Carrying a lower bound's operators from one molecule to another: 6 electrons in 5 orbitals of malononitrile with its C3–C4 bond stretched to 3.60 Å

Malononitrile (C₃H₂N₂, SMILES N#CCC#N, with its heavy atoms numbered from the left), with its C3–C4 bond stretched from 1.45 to 3.60 Å. Bond lengths in Å: C4–N5 1.14. We keep 6 electrons in 5 atom-centred combinations of RHF/6-31G* orbitals, and freeze the other 28. They are 1 = p(C3→C4), 2 = sp(C4→C3), 3 = sp(N5), 4 = p(C4), 5 = p(N5).

Let a_p and b_p remove an up and a down electron from orbital p, and E_pq = a_p†a_q + b_p†b_q. Then H = Σ h_pq E_pq + ½ Σ (pq|rs) (E_pq E_rs − δ_qr E_ps) is defined by these rounded integrals, with h_pq = h_qp and (pq|rs) = (qp|rs) = (rs|pq). Any others are set to zero. That can drop small repulsion integrals, apart from their mean field, which we add to h. With that and the rounding, this H is only a model of the active space. Energies are in millihartree.
h11 = −1032, h22 = −2178, h33 = −2680, h44 = −2147, h55 = −2524, h12 = −45, h13 = −23, h14 = −1, h15 = 1, h23 = 53, h25 = −1, h45 = −154
(11|11) = 562, (11|22) = 193, (11|33) = 114, (11|44) = 160, (11|55) = 123, (22|22) = 610, (22|33) = 255, (22|44) = 535, (22|55) = 298, (33|33) = 762, (33|44) = 320, (33|55) = 654, (44|44) = 626, (44|55) = 385, (55|55) = 744
(12|12) = 3, (24|24) = 78, (25|25) = 3, (34|34) = 4, (35|35) = 90, (45|45) = 8
(11|12) = −17, (11|13) = −6, (11|23) = 4, (11|45) = −2, (22|12) = −4, (22|13) = −2, (22|45) = −17, (33|12) = −3, (33|23) = −5, (33|45) = −21, (44|12) = −4, (44|13) = −3, (44|23) = −8, (44|45) = −5, (55|12) = −4, (55|23) = −9, (55|45) = −12
(14|24) = 3, (14|35) = 2, (15|24) = 2, (15|35) = 5, (24|25) = −11, (24|34) = −8, (24|35) = 8, (25|34) = 2, (25|35) = −7, (34|35) = −12

E₀ is the lowest energy of this finite-basis H for 6 electrons with total spin 0. ⟨H⟩ is linear in the moments γ_pq = ⟨E_pq⟩ and Γ(pq|rs) = ⟨E_pq E_rs⟩ − δ_qr γ_ps, the spin-free one- and two-electron reduced density matrices (RDMs). As H is real, we can take the state to be real, with γ_pq = γ_qp and Γ(pq|rs) = Γ(rs|pq) = Γ(qp|sr). Minimizing ⟨H⟩ over all values of the moments that meet a chosen set of necessary conditions is a semidefinite program, and gives a lower bound (the variational 2-RDM method, or bootstrap).

Our operators are the excitations E_pq, the triplet excitations M_pq = √6 b_p†a_q, the singlet pairs S_pq = b_q a_p + b_p a_q, the triplet pairs T_pq = √6 a_q a_p, the hole pairs S† and T†, and c_p = √2 a_p and c†. The square roots only clear fractions. Averaging a state over all directions of its spin leaves γ and Γ unchanged, so we always do so, for trial states too. Then γ and Γ determine the averages of our operators' products. Normal ordering gives
⟨E_pq†E_rs⟩ = δ_pr γ_qs + Γ(qp|rs)
⟨M_pq†M_rs⟩ = 3δ_pr γ_qs − Γ(qp|rs) − 2Γ(qs|rp)
⟨S_pq†S_rs⟩ = Γ(pr|qs) + Γ(ps|qr)
For holes, add 2δ_pq w_rs + 2δ_rs w_pq − δ_ps w_rq − δ_rq w_ps to each Γ(pq|rs), where w = δ − γ.

The N-representability conditions that we impose are:
- Sum rules, two for the number of electrons and one for the total spin: Σ γ_pp = 6, Σ_r Γ(pq|rr) = 5γ_pq and Σ_r Γ(pr|rq) = −γ_pq.
- Box bounds: 0 ≤ γ_pp ≤ 2, 0 ≤ Γ(pp|qq) ≤ 4, and any other γ is within ±1 and Γ within ±2.
- ⟨A†A⟩ ≥ 0 for each single operator A above.
- The square O†O has ⟨O†O⟩ ≥ 0 for every real combination O of the operators in a chosen basis, so that their moment matrix ⟨A†B⟩ is positive semidefinite. It has a block for each type of operator, and the constant 1 counts as type E. Complete blocks give the P (S, T), Q (S†, T†) and G (E, M) conditions.

This H is small enough to diagonalize, so we do that first. To make a trial state, we take the main kets of the exact lowest state, and optimize and round their amplitudes. This trial state, which we don't normalize, gives an upper bound. In its kets, pq creates the singlet pair a_p†b_q† + a_q†b_p†, and pp creates a_p†b_p†.
ψ = 50|12 33 45⟩ + 50|22 33 45⟩ + 44|22 33 55⟩ + 33|12 33 44⟩ + 32|12 33 55⟩ + 29|22 33 44⟩ + 15|13 22 55⟩ + 11|13 22 45⟩ + 9|11 33 45⟩ + 7|11 33 44⟩ + 7|15 24 33⟩ + 5|11 33 55⟩ + 5|13 22 44⟩ − 4|11 23 45⟩ − 4|11 23 55⟩ − 4|33 44 55⟩ − 3|12 44 55⟩ − 3|22 44 55⟩ − 2|11 23 44⟩ − 2|13 44 55⟩
Its energy is U ≈ −8618.433. The orbitals hold 0.66, 1.38, 1.95, 0.94 and 1.06 electrons, each rounded separately. By the gap we mean U minus the lower bound, and by a gain or loss a rise or fall of the lower bound. We also solve with complete blocks beforehand, and use that bound and E₀ to judge our progress and decide when to stop.

We start from 25 operators, and add 13 by a quick search that, after each solve, takes the candidate with the highest estimated gain per operator. That gives this basis:
Complete blocks: S, T†
Block E: E11, E21, E22, E31, E44, E45, E54, E55
Block M: M24, M41, M51
Block S†: S33†, S55†
The bound is then −8706.0.

At each step we look for single operators or small groups that would rule out the current minimizer, and shortlist them, mainly by cheap estimates that use ψ. We try each candidate by solving again, and keep the one that raises the bound most per operator. Those that we show or work through are picked afterwards: the winner, and a sample that favours large gains and violations. Choices are made before rounding, and ties or very near ties are broken arbitrarily. Gains, losses and computed bounds follow from the rounded gaps, so a very small gain or loss shows as zero. Moments, matrix entries, weights and other diagnostics are each rounded from unrounded values, so they can disagree in the last digits, or show as zero when small. Numbers are computed in floating point unless they are called proved. Proved bounds are rounded outwards, and the windows between them come from the printed numbers, as do percentages. By the minimizer we mean the optimal moments, taken near their analytic centre if they aren't unique.

The dual solution is a certificate: it writes ⟨H⟩ as the bound plus nonnegative terms, such as weighted squares. A term's slack is its value in ψ, so the slacks add up to the gap and show where the bound, or ψ, falls short. In a tight certificate, an operator's square can therefore have a large weight only if the operator nearly annihilates ψ. A certificate's split into squares isn't unique, so squares that we quote in different places can come from different splits. If a square averages to −v at the minimizer, forcing it up to zero should raise the bound by about kv²/2, where k is its stiffness. A new operator often gains more than that, since it allows other squares too. One extra solve gives the stiffness of every square: 1/k = gᵀ(∇²Φ)⁻¹g, where g is the gradient of that average with respect to the independent moments, and Φ = −μ Σ log det is the interior-point solver's barrier, summed over the blocks and scalar inequalities, at the central path's point with μ = gap/200.

Step 1. The gap is 87.6. We try 51 candidates, and show 10.
Slack in each block or other part of the certificate, leaving out any that rounds to zero: single operators 20, E 8, M 2, S 45, T† 13.
Terms with most slack, taking at most one from each block: the square of S44 + 0.53 S22 − 0.25 S11 − 0.24 S45 + … with weight 37 has 18; the square of S24† with weight 66 has 15.
(a) The minimizer has Γ(33|33) = 1.49 (1.90 in ψ) and Γ(33|35) = 0.18 (0.00 in ψ; coefficient 0 in ⟨H⟩). For A = S33† and B = S35†,
⟨A†A⟩ = 4 − 4γ33 + 2Γ(33|33) = 0.01
⟨A†B⟩ = −2γ35 + 2Γ(33|35) = 0.49, ⟨B†B⟩ = 2 − γ33 − γ55 + Γ(33|55) + Γ(35|53) = 0
So O = A − B has ⟨O†O⟩ = −1.0, against 0.02 in ψ.
Adding S35† would give the enlarged matrix the lowest eigenvalue −0.48, whose eigenvector's square has stiffness 1.4, which suggests a gain of 0.2. It gains 0.0. The new minimizer satisfies this square mainly by moving Γ(33|35) from 0.18 to −0.07.
(b) The minimizer has Γ(34|35) = 0.45 (0.04 in ψ; coefficient −24 in ⟨H⟩, counting every term with this moment) and Γ(33|33) = 1.49 (1.90 in ψ). For A = S33†, B = S44† and C = S45†,
⟨A†A⟩ = 4 − 4γ33 + 2Γ(33|33) = 0.01
⟨A†B⟩ = 2Γ(34|34) = 0.48, ⟨B†B⟩ = 4 − 4γ44 + 2Γ(44|44) = 0.70
⟨A†C⟩ = 2Γ(34|35) = 0.91, ⟨B†C⟩ = −2γ45 + 2Γ(44|45) = −1.07, ⟨C†C⟩ = 2 − γ44 − γ55 + Γ(44|55) + Γ(45|54) = 1.47
So O = A − 0.7B − 0.7C has ⟨O†O⟩ = −1.9, against 0.02 in ψ.
Adding S44† and S45† would give eigenvalue −1.0 and stiffness 7.1, so we expect 3.6. They gain 5.2, and separately they gain 0.7 and 4.4.
(c) The minimizer has Γ(34|35) = 0.45 (0.04 in ψ; coefficient −24 in ⟨H⟩). For A = M34, B = M53 and C = M51,
⟨A†A⟩ = 3γ44 − 2Γ(33|44) − Γ(34|43) = 0.15
⟨A†B⟩ = −3Γ(34|35) = −1.36, ⟨B†B⟩ = 3γ33 − 2Γ(33|55) − Γ(35|53) = 2.85
⟨A†C⟩ = −2Γ(14|35) − Γ(15|34) = 0.40, ⟨B†C⟩ = 3γ13 − 2Γ(13|55) − Γ(15|53) = 0.59, ⟨C†C⟩ = 3γ11 − 2Γ(11|55) − Γ(15|51) = 1.11
So O = A + 0.5B − 0.4C has ⟨O†O⟩ = −0.88, against 0.70 in ψ.
Adding M34 and M53 would give eigenvalue −0.80 and stiffness 10, so we expect 3.2. They gain 3.4, and separately they gain 0.0 and 0.2.
Gains from other candidates: the constant → 20.1; E33 → 20.1; E42 → 0.0; M33 → 0.0; M34, M43 and M53 → 3.8; M53 → 0.2; S45† → 4.4.
We keep the constant.

Step 2. The gap is 67.5. We try 50 candidates, and show 11.
(a) The minimizer has Γ(24|24) = −0.41 (−0.02 in ψ; coefficient 78 in ⟨H⟩). For A = S22†, B = S44† and C = S45†,
⟨A†A⟩ = 4 − 4γ22 + 2Γ(22|22) = 0
⟨A†B⟩ = 2Γ(24|24) = −0.81, ⟨B†B⟩ = 4 − 4γ44 + 2Γ(44|44) = 0.81
⟨A†C⟩ = 2Γ(24|25) = −0.28, ⟨B†C⟩ = −2γ45 + 2Γ(44|45) = −0.96, ⟨C†C⟩ = 2 − γ44 − γ55 + Γ(44|55) + Γ(45|54) = 1.48
So O = A + 0.8B + 0.5C has ⟨O†O⟩ = −1.5, against 0.06 in ψ.
Adding S22†, S44† and S45† would give eigenvalue −1.3 and stiffness 15, so we expect 13. They gain 19.6, and separately they gain 0.0, 1.0 and 4.3.
(b) The minimizer has Γ(14|24) = −0.21 (−0.01 in ψ; coefficient 6 in ⟨H⟩). For A = M24, B = M41, C = M14 and D = M51,
⟨A†A⟩ = 3γ44 − 2Γ(22|44) − Γ(24|42) = 1.27
⟨A†B⟩ = −3Γ(14|24) = 0.62, ⟨B†B⟩ = 3γ11 − 2Γ(11|44) − Γ(14|41) = 0.94
⟨A†C⟩ = −2Γ(12|44) − Γ(14|42) = −1.22, ⟨B†C⟩ = −3Γ(14|14) = 0.10, ⟨C†C⟩ = 3γ44 − 2Γ(11|44) − Γ(14|41) = 1.74
⟨A†D⟩ = −2Γ(14|25) − Γ(15|24) = 0.12, ⟨B†D⟩ = −2Γ(11|45) − Γ(14|51) = −0.78, ⟨C†D⟩ = −3Γ(14|15) = 0.07, ⟨D†D⟩ = 3γ11 − 2Γ(11|55) − Γ(15|51) = 1.11
So O = A − B + 0.7C − 0.7D has ⟨O†O⟩ = −0.81, against 0.47 in ψ.
Adding M14 would give eigenvalue −0.27 and stiffness 43, so we expect 1.6. It gains 1.7.
Gains from other candidates: E32 → 2.4; E34 → 0.0; M14 and M42 → 4.1; M15 → 1.9; M35, M43 and M53 → 4.7; M42 → 1.7; S34† → 0.0; S44† and S45† → 4.6; S45† → 4.3.
We keep S22†, S44† and S45†. The operator S45† + 1.1 S55† puts an electron into the bonding combination of p(C4) and p(N5), φ4 + 1.1φ5 (where φ_p is orbital p), which already holds 1.93 electrons. So its square averages to only 0.11 in ψ, against 1.3 for S45† alone. The new certificate has S45† in the square of S33† − 0.68 S55† − 0.64 S45† − 0.23 S44† + …, with weight 6.1, and its cross terms with S45† supply −16 of the coefficient −24 of Γ(34|35) in ⟨H⟩.

In tables, O combines the new operators, and perhaps some already in the basis, so that its square has a negative average at the minimizer.

Steps 3 to 7, showing only what we keep:
step | gap | add | O | ⟨O†O⟩ | in ψ | gain
3 | 47.9 | S13† | S13† + 0.8 S55† + 0.6 S45† | −1.7 | 0.11 | 6.8
4 | 41.1 | S12† | S33† + 0.5 S12† | −0.41 | 0.30 | 5.0
5 | 36.1 | E32 | E11 + 0.8 E32 − 0.5 E44 + 0.4 E21 − 0.4 E55 | −0.13 | 0.027 | 2.0
6 | 34.1 | E13 | E11 + E32 + 0.6 E22 − 0.2 E13 − 1.2 | −0.016 | 0.033 | 2.5
7 | 31.6 | E12 | E55 − 0.9 E32 − 0.8 E22 + 0.8 E45 − 0.5 E12 − 0.5 E44 | −0.13 | 0.26 | 2.1

Step 8. The gap is 29.45. We try 28 candidates, and show 4.
Slack by part: single operators 4.0, E 4.6, S 14.1, S† 3.3, T† 3.5.
The off-diagonal moments that lower the minimizer's energy most, relative to ψ, are Γ(24|42) = −0.86 (−0.71 in ψ; coefficient 78 in ⟨H⟩), Γ(24|24) = −0.11 (−0.02 in ψ; coefficient 78 in ⟨H⟩), γ23 = −0.21 (−0.16 in ψ; coefficient 106 in ⟨H⟩) and Γ(24|35) = −0.18 (−0.01 in ψ; coefficient 16 in ⟨H⟩).
Gains from some candidates: E23 → 0.96; E35 → 0.00; M44 and M55 → 1.77; S11† → 0.40.
A larger group can help where its members can't. So when progress is slow, we may also add many of a block's operators at once, and repeatedly drop those that the certificate needs least. Of the groups along the way that are small enough for one step (never over 14) and keep over 15% of the gain that the pruning starts with, we take the one that gains most per operator. Blocks that are hardly violated or lack fewer than four operators are left out. A dash means that the operators added gain too little to be worth pruning, or that pruning left no such group.
block | lowest eigenvalue if complete | missing operators | gain from all | group left by pruning | its gain | per operator
E | −0.28 | 14 | 14.50 | E15, E24, E25, E34, E35, E42, E52, E53 | 11.73 | 1.47
M | −0.65 | 22 | 16.67 | M21, M22, M32, M44, M45, M54, M55 | 9.05 | 1.29
S† | −0.29 | 8 | 16.08 | S24†, S25†, S34†, S35† | 11.14 | 2.79
We keep S24†, S25†, S34† and S35†.

Steps 9 to 13, showing only what we keep:
step | gap | add | O | ⟨O†O⟩ | in ψ | gain
9 | 18.31 | S23† | S23† − 0.9 S33† − 0.3 S44† | −0.11 | 0.046 | 1.94
10 | 16.37 | S14† | S24† + 0.4 S14† | −0.049 | 0.065 | 1.80
11 | 14.57 | S15† | S35† + 0.6 S15† + 0.4 S25† | −0.037 | 0.042 | 0.98
12 | 13.59 | E23 | (no short one found with round coefficients and a sizeable violation) | – | – | 0.35
13 | 13.24 | M21, M44, M45 | M45 + 0.9 M21 − 0.7 M44 | −0.26 | 0.074 | 1.01

With 20 operators added, the gap is 12.23. We stop here, and accept this gap against the 6.51 that complete blocks would leave. We try removing each operator in turn, and drop M24, M41, M51, S14, S34 and S35, which add little. The gap is then 12.39.

The sum-of-squares certificate for the conditions that we chose, rounded to rational numbers and verified in exact arithmetic, proves E₀ ≥ −8630.82. These are some of its main squares:
weight | operator | slack
162 | E44 + 0.67 E22 + 0.42 E54 − 1.55 + … | 0.9
127 | E11 − 0.61 E55 + 0.4 E21 − 0.7 + … | 0.9
51 | S24 − 0.64 S25 − 0.27 S15 + … | 3.0
21 | S45 − 0.9 S44 − 0.6 S55 − 0.23 S22 + … | 1.1
The operator S24 − 0.9 S25 takes an electron from the antibonding combination of p(C4) and p(N5), φ4 − 0.9φ5, which holds only 0.07 electrons. So its square averages to only 0.076 in ψ, against 0.55 for S24 alone.
The operator S45 − 1.1 S44 takes an electron from the antibonding combination of p(N5) and p(C4), φ5 − 1.1φ4, which holds only 0.07 electrons. So its square averages to only 0.12 in ψ, against 1.3 for S45 alone.

With the trial state, we have proved −8630.82 ≤ E₀ ≤ −8618.43, a window of 12.39. Our earlier diagonalization gave E₀ ≈ −8619.08, so the lower bound is off by 11.74 and the upper by 0.65.

The next molecule: Ethenethiol (C₂H₄S, SMILES C=CS, with its heavy atoms numbered from the left), turned about its C1–C2 bond so that the dihedral H4–C1–C2–S is 88° (from 0°). Bond lengths in Å: C1–C2 1.32; C2–S 1.75. We keep 6 electrons in 5 atom-centred combinations of RHF/def2-SVP orbitals, and freeze the other 26. They are 1 = p(C1), 2 = p(C2), 3 = p(S), 4 = sp(C2→S), 5 = sp(S→C2). We choose molecules whose active orbitals, when localized, have the same pattern of σ and π bonds, if any. We number each one's orbitals to match the last as well as we can, by their integrals and mean-field density, and carry each operator over by those numbers. H now has these integrals:
h11 = −1626, h22 = −2103, h33 = −2032, h44 = −2442, h55 = −2295, h12 = −46, h14 = 61, h15 = −9, h23 = −116, h24 = 90, h25 = 102, h34 = 34, h35 = 13, h45 = −416
(11|11) = 558, (11|22) = 333, (11|33) = 187, (11|44) = 312, (11|55) = 212, (22|22) = 616, (22|33) = 272, (22|44) = 593, (22|55) = 333, (33|33) = 477, (33|44) = 315, (33|55) = 458, (44|44) = 781, (44|55) = 427, (55|55) = 591
(12|12) = 5, (14|14) = 4, (23|23) = 4, (24|24) = 57, (25|25) = 4, (34|34) = 2, (35|35) = 43, (45|45) = 18
(11|12) = −12, (11|13) = 8, (11|14) = −7, (11|15) = −5, (11|23) = −4, (11|24) = −3, (11|34) = −2, (11|35) = −3, (22|12) = −19, (22|13) = 4, (22|14) = 7, (22|23) = −2, (22|24) = −25, (22|25) = −3, (22|34) = −9, (22|35) = −12, (22|45) = 5, (33|12) = −4, (33|14) = 5, (33|15) = −2, (33|24) = −15, (33|25) = −3, (33|34) = −2, (33|35) = −4, (33|45) = 9, (44|12) = −20, (44|13) = 3, (44|14) = 19, (44|15) = 2, (44|23) = 3, (44|24) = −18, (44|25) = −4, (44|34) = −7, (44|35) = −3, (44|45) = 25, (55|12) = −7, (55|13) = 3, (55|14) = 10, (55|23) = 9, (55|24) = −22, (55|25) = −5, (55|34) = −4, (55|45) = 35
(12|14) = −2, (12|24) = 4, (14|24) = −5, (14|45) = 3, (23|24) = −5, (23|25) = −2, (23|45) = 5, (24|25) = 4, (24|34) = 5, (24|35) = 13, (24|45) = −4, (25|34) = 2, (25|35) = 7, (25|45) = −2, (34|35) = 2

As before, we first diagonalize H, solve with complete blocks, and make a trial state:
ψ = 50|12 33 45⟩ + 42|11 33 45⟩ + 42|12 33 55⟩ + 39|11 33 44⟩ + 39|12 33 44⟩ + 31|11 33 55⟩ − 19|13 22 55⟩ + 18|11 23 45⟩ + 18|11 23 55⟩ + 17|22 33 45⟩ − 16|13 22 45⟩ + 16|22 33 55⟩ + 12|11 23 44⟩ + 12|22 33 44⟩ − 10|13 22 44⟩ + 7|25 33 44⟩ + 6|11 22 55⟩ + 6|14 22 33⟩ + 5|15 22 33⟩ − 5|24 33 55⟩ + 4|11 22 45⟩ + 4|15 24 33⟩ − 3|11 24 33⟩ + 3|15 33 44⟩ + 3|22 34 55⟩ + 2|11 22 44⟩ − 2|11 25 33⟩ − 2|14 23 55⟩ + 2|15 23 44⟩ − 2|22 35 44⟩
Its energy is U ≈ −8224.981, and its correlation energy, counted from the determinant of its most occupied natural orbitals, is 45. The orbitals hold 1.26, 0.89, 1.84, 0.97 and 1.03 electrons, each rounded separately.

With the same 52 operators, the bound is −8256.6 and the gap is 31.6. This is what removing some of them would lose, for the last H and for this one:
operator | loss before | loss now
E22 | 19.2 | 12.6
E44 | 14.75 | 13.0
S25† | 10.70 | 26.9
S35† | 7.36 | 37.7
S45† | 5.17 | 25.6
T12† | 9.43 | 195.4
T13† | 9.53 | 187.1
T23† | 24.5 | 101.3
T35† | 1.92 | 51.7

Step 1. The gap is 31.6. We try 30 candidates.
Slack by part: single operators 4.7, E 7.3, S 4.8, S† 7.4, T† 7.4.
Terms with most slack: the square of E11 − 0.67 E44 − 0.46 E22 + 0.34 E21 + … with weight 74 has 6; the square of T12† + 0.64 T45† + 0.58 T24† + 0.45 T14† + … with weight 48 has 5; the square of S11† with weight 28 has 5.
Off the diagonal, the energy is lowered most by γ14 = −0.18 (−0.04 in ψ; coefficient 122 in ⟨H⟩), Γ(14|44) = −0.32 (−0.03 in ψ; coefficient 38 in ⟨H⟩) and γ25 = −0.07 (−0.03 in ψ; coefficient 204 in ⟨H⟩).
As a check, we then solve for each operator not yet in block E, with these gains: E14 → 3.8; E15 → 1.9; E24 → 0.2; E25 → 0.7; E33 → 0.0; E34 → 0.4; E35 → 0.8; E41 → 8.7; E42 → 0.5; E43 → 0.4; E51 → 1.6; E52 → 0.3; E53 → 0.3.
And for each not yet in block M: M11 → 2.4; M12 → 0.6; M13 → 0.0; M14 → 2.4; M15 → 0.6; M22 → 0.8; M23 → 0.0; M24 → 0.0; M25 → 0.0; M31 → 0.0; M32 → 1.4; M33 → 0.0; M34 → 0.0; M35 → 0.0; M41 → 0.2; M42 → 0.0; M43 → 0.0; M51 → 0.0; M52 → 0.0; M53 → 0.0; M54 → 0.0; M55 → 0.0.
And for each not yet in block S: S14 → 11.1; S34 → 0.3; S35 → 0.6.
And for each not yet in block S†: S11† → 20.5.
The best of these is also the best of our candidates. We keep S11†, which puts a singlet pair into p(C1). To see why S11† and S12† go together, note that S11†|22 33 45⟩ = −S12†|12 33 45⟩. These kets have amplitudes 17 and 50 in ψ, so they cancel in S11† + 0.34 S12†. Its square averages to 0.024 in ψ, against 0.17 for S11† alone. The new certificate has S11† in the square of S11† + 0.31 S12† − 0.2 S14† − 0.13 S13† + …, with weight 90, and its cross terms with S11† supply 70 of the coefficient 122 of γ14 in ⟨H⟩.

Step 2. The gap is 11.05. We try 22 candidates.
Slack by part: E 1.5, S 2.0, S† 4.8, T† 2.8.
Terms with most slack: the square of T12† + 0.28 T24† − 0.26 T13† − 0.18 T25† + … with weight 69 has 1.8; the square of S11† − 0.73 S24† − 0.6 S25† + 0.43 S12† + … with weight 45 has 1.6.
Off the diagonal, the energy is lowered most by γ14 = −0.10 (−0.04 in ψ; coefficient 122 in ⟨H⟩), γ23 = 0.429 (0.407 in ψ; coefficient −232 in ⟨H⟩) and γ25 = −0.041 (−0.028 in ψ; coefficient 204 in ⟨H⟩).
As a check, we then solve for each operator not yet in block E, with these gains: E14 → 0.98; E15 → 0.38; E24 → 0.18; E25 → 0.22; E33 → 0.00; E34 → 0.09; E35 → 0.34; E41 → 0.12; E42 → 0.15; E43 → 0.04; E51 → 0.13; E52 → 0.22; E53 → 0.03.
And for each not yet in block M: M11 → 0.02; M12 → 0.00; M13 → 0.00; M14 → 0.00; M15 → 0.00; M22 → 0.00; M23 → 0.00; M24 → 0.00; M25 → 0.00; M31 → 0.00; M32 → 0.00; M33 → 0.00; M34 → 0.00; M35 → 0.00; M41 → 0.00; M42 → 0.00; M43 → 0.00; M51 → 0.00; M52 → 0.00; M53 → 0.00; M54 → 0.00; M55 → 0.00.
And for each not yet in block S: S14 → 1.86; S34 → 0.41; S35 → 0.31.
The best of these is also the best of our candidates. We keep S14, which takes a singlet pair from p(C1) and sp(C2→S). The operator S14 − S15 takes an electron from the antibonding combination of sp(C2→S) and sp(S→C2), φ4 − φ5, which holds only 0.03 electrons. So its square averages to only 0.037 in ψ, against 0.67 for S14 alone. The new certificate has S14 in the square of S11 − 0.91 S12 − 0.51 S15 + 0.45 S14 + 0.2 S22 + …, with weight 16, and its cross terms with S14 supply 5.7 of the coefficient 8 of Γ(12|42) in ⟨H⟩.

Step 3. The gap is 9.19. We try 22 candidates, and show 10.
(a) The minimizer has Γ(23|24) = −0.04 (0.00 in ψ; coefficient −10 in ⟨H⟩) and Γ(34|53) = −0.86 (−0.90 in ψ; coefficient 4 in ⟨H⟩). For A = S34, B = S35, C = S22 and D = S12,
⟨A†A⟩ = Γ(33|44) + Γ(34|43) = 0.886
⟨A†B⟩ = Γ(33|45) + Γ(34|53) = 0.881, ⟨B†B⟩ = Γ(33|55) + Γ(35|53) = 0.912
⟨A†C⟩ = 2Γ(23|24) = −0.082, ⟨B†C⟩ = 2Γ(23|25) = 0.028, ⟨C†C⟩ = 2Γ(22|22) = 0.45
⟨A†D⟩ = Γ(13|24) + Γ(14|23) = 0.055, ⟨B†D⟩ = Γ(13|25) + Γ(15|23) = −0.006, ⟨C†D⟩ = 2Γ(12|22) = 0.55, ⟨D†D⟩ = Γ(11|22) + Γ(12|21) = 1.29
So O = A − B + 0.6C − 0.3D has ⟨O†O⟩ = −0.053, against 0.11 in ψ.
Adding S34 and S35 would give eigenvalue −0.11 and stiffness 130, so we expect 0.79. They gain 1.32, and separately they gain 0.50 and 0.27.
(b) The minimizer has Γ(24|53) = −0.236 (−0.220 in ψ; coefficient 26 in ⟨H⟩) and γ15 = 0.12 (0.09 in ψ; coefficient −18 in ⟨H⟩). For A = E35, B = E24 and C = E31,
⟨A†A⟩ = γ55 + Γ(35|53) = 0.106
⟨A†B⟩ = Γ(24|53) = −0.236, ⟨B†B⟩ = γ44 + Γ(24|42) = 0.49
⟨A†C⟩ = γ15 + Γ(13|35) = 0.024, ⟨B†C⟩ = Γ(13|24) = 0.08, ⟨C†C⟩ = γ11 + Γ(13|31) = 0.26
So O = A + 0.5B − 0.2C has ⟨O†O⟩ = −0.023, against 0.0052 in ψ.
Adding E24 and E35 would give eigenvalue −0.037 and stiffness 1700, so we expect 1.2. They gain 1.94, and separately they gain 0.62 and 0.26.
Gains from other candidates: E14 → 0.68; E24 → 0.62; E24, E25 and E35 → 2.27; E24, E34 and E35 → 2.07; E34 → 0.28; E34 and E35 → 1.65; S34 → 0.50; S35 → 0.27.
We keep E24 and E35. Note that E35|13 22 55⟩ = E24|12 33 45⟩. These kets have amplitudes −19 and 50 in ψ, so they cancel in E35 + 0.38 E24. Its square averages to 0.0064 in ψ, against 0.10 for E35 alone. The new certificate has E24 in the square of E35 + 0.49 E24 + 0.08 E21 − 0.67 + …, with weight 66, and its cross terms with E24 supply 5.4 of the coefficient 8 of Γ(12|24) in ⟨H⟩.

Step 4. The gap is 7.25. We try 22 candidates, and show 10.
Terms with most slack: the square of S24† + 0.64 S25† − 0.32 S22† − 0.32 S15† + … with weight 42 has 1.3; the square of E44 + 0.87 E22 + 0.56 E54 − 1.94 + … with weight 157 has 0.8.
Off the diagonal, the energy is lowered most by γ23 = 0.425 (0.407 in ψ; coefficient −232 in ⟨H⟩), γ14 = −0.067 (−0.041 in ψ; coefficient 122 in ⟨H⟩) and Γ(24|42) = −0.50 (−0.44 in ψ; coefficient 57 in ⟨H⟩).
add | lowest eigenvector of the enlarged matrix | eigenvalue −v | eigenvector's square in ψ | k | kv²/2 | gain
E14, E15 | 0.5 E15 − 0.4 E14 − 0.4 E11 + 0.3 E12 + … | −0.010 | 0.0089 | 5700 | 0.29 | 0.54
E14, E15, E25 | 0.5 E15 − 0.4 E14 − 0.4 E24 + 0.3 E25 + … | −0.024 | 0.0069 | 4800 | 1.4 | 1.67
E25 | 0.5 E11 − 0.4 E12 + 0.4 E24 − 0.3 E25 + … | −0.0062 | 0.0067 | 6600 | 0.13 | 0.33
E34 | 0.6 E34 − 0.4 E35 + 0.4 E11 − 0.3 E55 + … | −0.0049 | 0.0036 | 3400 | 0.04 | 0.13
E42 | 0.5 E44 + 0.4 E54 − 0.4 E35 + 0.09 E42 + … | −0.0020 | 0.0028 | 43000 | 0.09 | 0.31
E51 | 0.6 E44 − 0.5 E11 + 0.3 E12 − 0.09 E51 + … | −0.0021 | 0.0030 | 19000 | 0.04 | 0.13
M22, M23 | 0.6 M21 + 0.5 M45 − 0.5 M22 − 0.4 M44 + … | −0.029 | 0.020 | 320 | 0.13 | 0.15
M22, M23, M25 | 0.6 M21 + 0.5 M45 − 0.5 M22 − 0.4 M44 + … | −0.031 | 0.019 | 330 | 0.16 | 0.19
M22, M23, M55 | 0.6 M45 + 0.5 M21 − 0.4 M22 + 0.2 M55 + … | −0.035 | 0.024 | 280 | 0.17 | 0.18
S35 | 0.5 S45 − 0.5 S25 − 0.4 S55 + 0.1 S35 + … | −0.0060 | 0.012 | 2200 | 0.04 | 0.11
We keep E14, E15 and E25. The operator E25 − E24 takes an electron from the antibonding combination of sp(S→C2) and sp(C2→S), φ5 − φ4, which holds only 0.03 electrons. So its square averages to only 0.053 in ψ, against 0.60 for E25 alone. The new certificate has E25 in the square of E22 − 0.93 E24 + 0.78 E25 − 0.45 E21 − 1.72 + …, with weight 26, and its cross terms with E25 supply all of the coefficient −18 of γ15 in ⟨H⟩.

With 7 operators added, the gap is 5.58. We stop here, and accept this gap against the 3.10 that complete blocks would leave. We try removing each operator in turn, and drop M21, M44 and M45, which add little. The gap is then 5.58.

The sum-of-squares certificate for the conditions that we chose, rounded to rational numbers and verified in exact arithmetic, proves E₀ ≥ −8230.57. These are some of its main squares:
weight | operator | slack
169 | E44 + 0.71 E22 + 0.62 E54 − 1.63 + … | 0.6
68 | T35† + 0.45 T25† + 0.32 T34† + 0.25 T24† + … | 0.1
40 | S45 − 0.81 S44 − 0.43 S55 − 0.2 S25 + … | 0.4
14 | S12 − 0.95 S11 − 0.51 S22 − 0.4 S14 + … | 0.3

With the trial state, we have proved −8230.57 ≤ E₀ ≤ −8224.98, a window of 5.59, or 12% of ψ's correlation energy. Our earlier diagonalization gave E₀ ≈ −8226.50, so the lower bound is off by 4.07 and the upper by 1.52.

The next molecule: The molecule C₃H₅NO (SMILES C=C=NOC, with its heavy atoms numbered from the left). Bond lengths in Å: C2–N 1.22; N–O 1.36. We keep 6 electrons in 5 atom-centred combinations of RHF/6-31G orbitals, and freeze the other 32. They are 1 = p(C2), 2 = p(N), 3 = sp(N), 4 = sp(N→O), 5 = sp(O→N). H now has these integrals:
h11 = −1972, h22 = −3150, h33 = −3213, h44 = −3446, h55 = −2700, h12 = −153, h34 = −172, h35 = −116, h45 = −488
(11|11) = 620, (11|22) = 364, (11|33) = 333, (11|44) = 350, (11|55) = 251, (22|22) = 737, (22|33) = 640, (22|44) = 711, (22|55) = 407, (33|33) = 745, (33|44) = 642, (33|55) = 369, (44|44) = 906, (44|55) = 531, (55|55) = 985
(12|12) = 6, (13|13) = 3, (14|14) = 2, (15|15) = 2, (23|23) = 75, (24|24) = 66, (25|25) = 2, (34|34) = 57, (35|35) = 4, (45|45) = 13
(11|12) = −6, (11|34) = −18, (22|12) = −13, (22|34) = 25, (22|35) = 15, (22|45) = −3, (33|12) = −15, (33|34) = 23, (33|35) = 24, (33|45) = −7, (44|12) = −19, (44|34) = 53, (44|35) = 9, (44|45) = 13, (55|12) = −13, (55|34) = 44, (55|35) = −27, (55|45) = −3
(12|34) = −5, (13|23) = −5, (13|24) = −5, (14|23) = −5, (14|24) = −5, (15|24) = 2, (23|24) = 33, (23|25) = 4, (34|35) = −3, (34|45) = 7

As before, we first diagonalize H, solve with complete blocks, and make a trial state:
ψ = 100|12 33 45⟩ + 86|12 33 55⟩ + 83|22 33 45⟩ + 81|22 33 55⟩ + 73|12 33 44⟩ + 57|11 33 45⟩ + 57|22 33 44⟩ + 47|11 33 44⟩ + 45|11 33 55⟩ − 5|11 22 45⟩ − 5|12 34 55⟩ + 5|15 24 33⟩ − 4|11 22 44⟩ − 4|11 22 55⟩ − 4|22 34 55⟩ − 3|12 44 55⟩ − 3|22 44 55⟩ − 3|33 44 55⟩ − 2|11 34 55⟩ − 2|13 25 44⟩ − 2|14 23 55⟩
Its energy is U ≈ −11654.151, and its correlation energy, counted from the determinant of its most occupied natural orbitals, is 53. The orbitals hold 0.87, 1.13, 2.00, 0.93 and 1.08 electrons, each rounded separately.

With the same 56 operators, the bound is −11663.19 and the gap is 9.04. This is what removing some of them would lose, for the last H and for this one:
operator | loss before | loss now
E13 | 0.50 | 0.01
E14 | 1.04 | 0.01
E24 | 1.09 | 0.15
S13 | 0.32 | 0.12
S15 | 0.12 | 0.04
S22 | 6.15 | 4.48
S15† | 1.21 | 0.87
S24† | 5.51 | 4.32
S34† | 23.32 | 129.8
S44† | 9.84 | 49.6

Step 1. The gap is 9.04. We try 19 candidates, and show 8.
Slack by part: E 1.6, S 1.9, S† 4.7, T† 0.8.
Terms with most slack: the square of S24† + 0.96 S25† + 0.7 S23† + 0.25 S13† + … with weight 60 has 1.9; the square of S24 − 0.73 S25 − 0.19 S15 + 0.15 S13 + … with weight 45 has 1.4.
(a) The minimizer has Γ(35|55) = 0.048 (0.025 in ψ; coefficient −54 in ⟨H⟩) and Γ(34|35) = 0.046 (0.017 in ψ; coefficient −6 in ⟨H⟩). For A = E35, B = E55, C = E54 and D = E43,
⟨A†A⟩ = γ55 + Γ(35|53) = 0.0058
⟨A†B⟩ = Γ(35|55) = 0.0477, ⟨B†B⟩ = γ55 + Γ(55|55) = 1.537
⟨A†C⟩ = Γ(35|45) = 0.0327, ⟨B†C⟩ = γ45 + Γ(45|55) = 1.495, ⟨C†C⟩ = γ44 + Γ(45|54) = 1.537
⟨A†D⟩ = Γ(34|35) = 0.046, ⟨B†D⟩ = Γ(34|55) = −0.080, ⟨C†D⟩ = Γ(34|54) = 0.018, ⟨D†D⟩ = γ33 + Γ(34|43) = 1.07
So O = A − 0.25B + 0.23C − 0.07D has ⟨O†O⟩ = −0.0021, against 0.0046 in ψ.
Adding E43 would give eigenvalue −0.0093 and stiffness 17000, so we expect 0.74. It gains 1.68.
(b) The minimizer has Γ(44|55) = 0.620 (0.600 in ψ) and Γ(15|42) = −0.41 (−0.46 in ψ; coefficient 4 in ⟨H⟩). For A = M45, B = M44 and C = M21,
⟨A†A⟩ = 3γ55 − 2Γ(44|55) − Γ(45|54) = 1.376
⟨A†B⟩ = 3γ45 − 3Γ(44|45) = 1.589, ⟨B†B⟩ = 3γ44 − 3Γ(44|44) = 1.834
⟨A†C⟩ = −Γ(12|45) − 2Γ(15|42) = −0.17, ⟨B†C⟩ = −Γ(12|44) − 2Γ(14|42) = −0.03, ⟨C†C⟩ = 3γ11 − 2Γ(11|22) − Γ(12|21) = 0.66
So O = A − 0.9B + 0.2C has ⟨O†O⟩ = −0.029, against 0.028 in ψ.
Adding M21, M44 and M45 would give eigenvalue −0.020 and stiffness 3200, so we expect 0.64. They gain 0.76.
Gains from other candidates: E34 → 0.64; E34 and E43 → 2.11; E53 → 1.53; M11, M21 and M45 → 0.97; M21 and M22 → 0.00; S35 → 1.24.
We keep E43, which moves an electron from sp(N) to sp(N→O).

Step 2. The gap is 7.36. We try 21 candidates, and show 8.
(a) The minimizer has Γ(15|42) = −0.41 (−0.46 in ψ; coefficient 4 in ⟨H⟩) and Γ(11|22) = 0.656 (0.652 in ψ). For A = M21, B = M22 and C = M45,
⟨A†A⟩ = 3γ11 − 2Γ(11|22) − Γ(12|21) = 0.656
⟨A†B⟩ = 3γ12 − 3Γ(12|22) = 1.132, ⟨B†B⟩ = 3γ22 − 3Γ(22|22) = 1.933
⟨A†C⟩ = −Γ(12|45) − 2Γ(15|42) = −0.16, ⟨B†C⟩ = −Γ(22|45) − 2Γ(24|52) = 0.01, ⟨C†C⟩ = 3γ55 − 2Γ(44|55) − Γ(45|54) = 1.38
So O = A − 0.6B + 0.1C has ⟨O†O⟩ = −0.026, against 0.013 in ψ.
Adding M21, M22 and M45 would give eigenvalue −0.021 and stiffness 3700, so we expect 0.82. They gain 0.83.
(b) The minimizer has Γ(34|53) = −0.965 (−0.973 in ψ; coefficient −6 in ⟨H⟩). For A = E34, B = E35, C = E43 and D = E55,
⟨A†A⟩ = γ44 + Γ(34|43) = 0.0058
⟨A†B⟩ = γ45 + Γ(34|53) = 0.0027, ⟨B†B⟩ = γ55 + Γ(35|53) = 0.0049
⟨A†C⟩ = Γ(34|34) = −0.029, ⟨B†C⟩ = Γ(34|35) = 0.033, ⟨C†C⟩ = γ33 + Γ(34|43) = 1.07
⟨A†D⟩ = Γ(34|55) = −0.063, ⟨B†D⟩ = Γ(35|55) = 0.030, ⟨C†D⟩ = Γ(34|55) = −0.06, ⟨D†D⟩ = γ55 + Γ(55|55) = 1.54
So O = A − 0.9B + 0.06C + 0.06D has ⟨O†O⟩ = −0.0040, against 0.0015 in ψ.
Adding E34 would give eigenvalue −0.013 and stiffness 4100, so we expect 0.35. It gains 0.43.
Gains from other candidates: E41 → 0.06; M12 and M22 → 0.01; M21 and M22 → 0.07; M44 and M54 → 0.01; S34 → 0.19; S35 → 0.36.
We keep E34, which moves an electron from sp(N→O) to sp(N). Since E34 puts an electron into the nearly full sp(N), it nearly annihilates ψ, and its square averages to only 0.0037 there. The new certificate has E34 in the square of E55 − 0.57 E54 + 0.21 E34 − 0.66 + …, with weight 278, and its cross terms with E34 supply −79 of the coefficient −344 of γ34 in ⟨H⟩.

Step 3. The gap is 6.93. We try 22 candidates, and show 8.
Off the diagonal, the energy is lowered most by Γ(24|42) = −0.59 (−0.54 in ψ; coefficient 66 in ⟨H⟩), γ35 = 0.033 (0.028 in ψ; coefficient −232 in ⟨H⟩) and Γ(34|55) = −0.060 (−0.048 in ψ; coefficient 88 in ⟨H⟩).
add | eigenvector | −v | in ψ | k | kv²/2 | gain
E41 | 0.7 E31 − 0.6 E24 + 0.3 E25 − 0.06 E41 + … | −0.0020 | 0.0063 | 36000 | 0.07 | 0.10
E51 | 0.7 E31 − 0.6 E24 + 0.4 E25 + 0.1 E51 + … | −0.0038 | 0.0073 | 24000 | 0.17 | 0.17
E51, E52 | 0.6 E31 − 0.6 E24 + 0.3 E51 + 0.3 E25 + … | −0.0078 | 0.010 | 8600 | 0.26 | 0.33
E53 | 0.7 E35 + 0.5 E34 − 0.2 E22 − 0.2 E53 + … | −0.0018 | 0.0024 | 18000 | 0.03 | 0.13
M11, M21, M44, M45 | 0.6 M21 + 0.5 M45 − 0.4 M44 + 0.3 M11 | −0.056 | 0.0077 | 1200 | 1.9 | 1.66
M11, M21, M45 | 0.9 M21 + 0.5 M11 + 0.1 M45 | −0.021 | 0.011 | 3800 | 0.84 | 0.99
M21, M44, M45 | 0.8 M45 − 0.6 M44 + 0.1 M21 | −0.019 | 0.017 | 3600 | 0.65 | 0.86
S35 | 0.7 S45 − 0.6 S55 − 0.3 S12 + 0.06 S35 + … | −0.0030 | 0.0023 | 27000 | 0.12 | 0.20
We keep M11, M21, M44 and M45. Note that M21|11 33 45⟩ = −M11|12 33 45⟩. These kets have amplitudes 57 and 100 in ψ, so they cancel in M21 + 0.57 M11. Its square averages to 0.0062 in ψ, against 0.66 for M21 alone. The new certificate has M11 in the square of M21 + 0.63 M45 + 0.56 M11 − 0.51 M44, with weight 25.

Step 4. The gap is 5.27. We try 22 candidates.
Terms with most slack: the square of E15 + 0.91 E24 − 0.84 E31 − 0.44 E32 + … with weight 31 has 1.0; the square of S24 − 0.59 S25 − 0.41 S14 + 0.12 S15 + … with weight 53 has 0.9; the square of S35† − 0.81 S34† + 0.68 S55† + 0.57 S33† + … with weight 69 has 0.41.
As a check, we then solve for each operator not yet in block E, with these gains: E33 → 0.00; E41 → 0.13; E42 → 0.14; E51 → 0.22; E52 → 0.07; E53 → 0.06.
And for each not yet in block M: M12 → 0.06; M13 → 0.00; M14 → 0.00; M15 → 0.00; M22 → 0.10; M23 → 0.00; M24 → 0.00; M25 → 0.00; M31 → 0.00; M32 → 0.00; M33 → 0.04; M34 → 0.05; M35 → 0.16; M41 → 0.00; M42 → 0.00; M43 → 0.14; M51 → 0.00; M52 → 0.00; M53 → 0.14; M54 → 0.25; M55 → 0.11.
And for each not yet in block S: S34 → 0.24; S35 → 0.32.
The best of these is also the best of our candidates. We keep S35, which takes a singlet pair from sp(N) and sp(O→N). The new certificate has S35 in the square of S45 − 0.62 S55 − 0.62 S44 + 0.05 S35 + …, with weight 95, and its cross terms with S35 supply −11 of the coefficient −54 of Γ(35|55) in ⟨H⟩.

With 7 operators added, the gap is 4.95. We stop here, and accept this gap against the 2.538 that complete blocks would leave. We try removing each operator in turn, and drop 12 that add little. We keep these, with a gap of 5.26:
Complete blocks: S†
Block E: all but E13, E25, E32, E33, E41, E42, E51, E52 and E53
Block M: M11, M21, M44, M45
Block S: all but S15, S23 and S34
Block T†: T12†, T34†, T45†

The sum-of-squares certificate for the conditions that we chose, rounded to rational numbers and verified in exact arithmetic, proves E₀ ≥ −11659.42. These are some of its main squares:
weight | operator | slack
215 | E55 − 0.71 E54 − 0.6 E44 + 0.58 E45 + … | 0.3
163 | E11 + 0.6 E21 − 0.41 E12 − 0.51 + … | 0.2
94 | S45 − 0.64 S44 − 0.61 S55 − 0.07 S22 + … | 0.2
73 | S35† + 0.91 S55† + 0.83 S45† + 0.2 S44† + … | 0.3

With the trial state, we have proved −11659.42 ≤ E₀ ≤ −11654.15, a window of 5.27, or 10% of ψ's correlation energy. Our earlier diagonalization gave E₀ ≈ −11654.51, so the lower bound is off by 4.91 and the upper by 0.36.

Here is a summary, with the gap that each H has if we give it the final basis, or complete blocks:
molecule | gap at first | added | dropped | kept | gap then | with the final basis | with complete blocks
1 | 87.6 | 20 | 6 | 52 | 12.39 | 38.5 | 6.51
2 | 31.6 | 7 | 3 | 56 | 5.58 | 71.4 | 3.10
3 | 9.04 | 7 | 12 | 51 | 5.26 | 5.26 | 2.538